Barta bounds for the odd (0,1) level of charges 1 and 1 in a plane at R = 3

An electron in ℝ² has H = −½Δ − 1/r_A − 1/r_B in atomic units, with A and B fixed 3 apart. With ξ = (r_A+r_B)/3 and η = (r_B−r_A)/3, the odd (0,1) state is y f(ξ)g(η), y being the coordinate across the axis, where f has no node and g has one node. We enclose its energy E without any integral.

Bounds are rounded outwards (lower ones down, upper ones up). Gaps come from the printed bounds.

For E = −(2/9)p², 2r_Ar_B(H−E) acts on fg as the sum of
X = −(ξ²−1)∂² − 3ξ∂ + p²(ξ²−1) − 6ξ and Y = −(1−η²)∂² + 3η∂ + p²(1−η²).
X's lowest eigenvalue α and Y's second β grow with p and cancel at this level, so α + β ≥ 0 at some p proves E ≥ −(2/9)p². Barta's inequality, applied between the nodes, keeps them within the ranges of Xf/f and Yg/g for trial functions with the right numbers of nodes. These ratios have poles unless Xf and Yg vanish at the nodes.

From below, take p = 1.275, t = (ξ−1)/(ξ+1) in [0,1), and f = (ξ+1)^(0.86) e^(−1.275ξ)h(t). Then Xf/f has the term (2.55×2.36 − 6)ξ ≥ 0.018, and the rest is −3.483 − 1.1696t − [t(1−t)²h″ + (1.5 − 5.38t − 1.22t²)h′]/h. Put h = exp(∫v dt) with v = 0.19. That makes the rest
−3.768 − 0.1835t + 0.304t² − 0.0361t³,
whose turning and end values are −3.7680 at t = 0, −3.7968 at 0.32 and −3.6836 at 1. Adding the ξ term's 0.018, α ≥ −3.779.
Put g = ηexp(∫v dη) with v = 0.28η − 0.01η³. Then Yg/g = 1.6256 − 1.6256η² − (1−η²)(0.28 + 0.0484η² − 0.0056η⁴ + 0.0001η⁶) + 3η(0.28η − 0.01η³) − (−2.44 − 0.58η² + 0.02η⁴), the last bracket coming from differentiating the factor η. That is
3.7856 + 0.0260η² + 0.004η⁴ − 0.0057η⁶ + 0.0001η⁸,
which runs from 3.7856 at η = 0 to 3.8100 at ±1. So β ≥ 3.785, α + β ≥ 0.006, and E ≥ −(2/9)(1.275)² ≥ −0.3613. Here and below, coefficients are shown rounded, but each step and value uses the exact ones.

From above, take p = 1.262, and f = (ξ+1)^(0.87) e^(−1.262ξ)h(t). Then Xf/f has the term (2.524×2.37 − 6)ξ ≤ −0.01812, and the rest is −3.5009 − 1.1919t − [t(1−t)²h″ + (1.5 − 5.308t − 1.24t²)h′]/h. Put h = exp(∫v dt) with v = 0.18. That makes the rest
−3.7709 − 0.2689t + 0.288t² − 0.0324t³,
whose turning and end values are −3.7709 at t = 0, −3.8374 at 0.51 and −3.7841 at 1. Adding the ξ term's −0.01812, α ≤ −3.789.
Put g = ηexp(∫v dη) with v = 0.27η − 0.01η³. Then Yg/g = 1.5926 − 1.5926η² − (1−η²)(0.27 + 0.0429η² − 0.0054η⁴ + 0.0001η⁶) + 3η(0.27η − 0.01η³) − (−2.46 − 0.56η² + 0.02η⁴)
= 3.7826 + 0.0045η² − 0.0017η⁴ − 0.0055η⁶ + 0.0001η⁸,
whose turning and end values are 3.7826 at η = 0, 3.7838 at ±0.65 and 3.7800 at ±1. So β ≤ 3.784, α + β ≤ −0.005, and E ≤ −(2/9)(1.262)² ≤ −0.3539.

At p = 1.275, α's floor −3.779 becomes −4.64 without the coefficient 0.19. At p = 1.275, β's floor 3.785 becomes 2.97 without the coefficient 0.28 and 3.783 without the coefficient −0.01. Without (ξ+1)^(0.86), Xf/f would fall like −2.175ξ and give no bound.

Tuning p and the polynomials in the two exponents, of the listed degrees in t and η, gives these bounds on E. It starts from a fit to the finite-difference results below. The slack is how far the floors lie under α and β at the true p.
degrees | lower | upper | gap/(−E) | slack under α, β | time
0, 0 | −0.478 | −0.286 | 54% | 0.9, 0.8 | 2 ms
0, 2 | −0.407 | −0.333 | 21% | 0.9, 0.004 | 30 ms
1, 4 | −0.3589 | −0.3555 | 0.95% | 0.006, 0.0001 | 50 ms
1, 6 | −0.3589 | −0.3555 | 0.95% | 0.006, 1×10⁻⁶ | 60 ms
2, 8 | −0.358498 | −0.358429 | 0.019% | 0.0007, <10⁻⁶ | 70 ms
3, 12 | −0.3584511 | −0.3584481 | 0.00084% | 8×10⁻⁶, <10⁻⁶ | 70 ms
4, 16 | −0.358450612 | −0.358450528 | 2.3×10⁻⁵% | <10⁻⁶, <10⁻⁶ | 0.1 s

Finite differences, uncertified, give E ≈ −0.358451 and α = −β ≈ −3.793.